The lowest [3,1]S level of four electrons on a many-valley donor of charge 7, from its neighbours in Z

In an isotropic effective-mass model, four electrons with spin and valley labels are bound to a fixed charge Z = 7. In the continuum and in effective hartree, H = Σᵢ(pᵢ²/2 − 7/rᵢ) + Σᵢ<ⱼ 1/rᵢⱼ. The sector [3,1]S has an orbital function of Young symmetry [3,1] (three electrons can share an orbital, but not four), L = 0 and even parity, with multiplets at E₁ ≤ E₂ ≤ …. Separate calculations give lower bounds on E₁ for two other values of the attracting charge Z, and for each a trial state with kinetic energy at most T, ⟨Σ1/rᵢ⟩ at least A and repulsion at most B:
Z | E₁ ≥ | T | A | B
6 | −45.0319 | 45.0316 | 17.0127 | 12.0132
10 | −139.0926 | 139.0921 | 30.0162 | 21.9787
What do these prove about E₁ at Z = 7, with no new integrals?

Bounds are rounded outwards (lower ones down, upper ones up), with square roots rounded up and E₁/Z² down. Gaps come from the printed bounds.

E₁ is a minimum over states, so each row gives an upper bound T − 7A + B. Shrinking all lengths by s makes that s²T − s(7A − B), whose least value is −(7A − B)²/(4T).
From Z = 6: 7A − B = 107.0757, so E₁ ≤ −62.0441 as it stands, and E₁ ≤ −63.6508 at s ≈ 1.1889.
From Z = 10: 7A − B = 188.1347, so E₁ ≤ −49.0426 as it stands, and E₁ ≤ −63.6173 at s ≈ 0.6763.

Without repulsion the sector begins with 1s³2s at −79.625, so E₁ ≥ −(13/8)Z² ≥ −79.625. Gaps below are measured from −63.6508, relative to the 15.9742 between these two.

1. In lengths 1/Z, H/Z² has a unit attracting charge and a positive repulsion of strength 1/Z. So E₁/Z² can only rise as Z falls, and E₁ ≥ (7/10)² × (−139.0926) ≥ −68.1554, a gap of 28%.
2. A minimum of linear functions of Z is concave, and lies above its chords. As 7 = (3/4)·6 + (1/4)·10, E₁ ≥ (3/4)(−45.0319) + (1/4)(−139.0926) ≥ −68.5471, a gap of 31%. Even −(13/8)Z² alone would lose (13/8) × 1 × 3 = 4.88 to this chord, against the 4.90 lost here.
3. Likewise E₁/Z² is concave in 1/Z. As 1/7 = (9/14)/6 + (5/14)/10, E₁ ≥ 49[(9/14)(−1.2508862) + (5/14)(−1.3909260)] ≥ −63.7442, a gap of 0.58%.
4. By the dilation above, √(−E₁) is a maximum of the linear functions (ZA − B)/(2√T), so it's convex in Z. Then √(−E₁) ≤ (3/4) × 6.710582 + (1/4) × 11.793753, and E₁ ≥ −63.7024, a gap of 0.32%.
5. Its slope never exceeds the limit √(13/8), so Z = 6 alone gives √(−E₁) ≤ 6.710582 + 1 × 1.274755, and E₁ ≥ −63.7657, a gap of 0.72%.

Thus −63.7024 ≤ E₁ ≤ −63.6508, by step 4. Uncertified, an interpolation of separate variational energies at Z = 4, 6, 10 and 18 gives E₁ ≈ −63.6703, and step 4 with those energies as inputs gives −63.7020. So of the gap of 0.0516, about 0.0195 is in the borrowed trial state, 0.0317 in the chord and 0.0004 in the given lower bounds.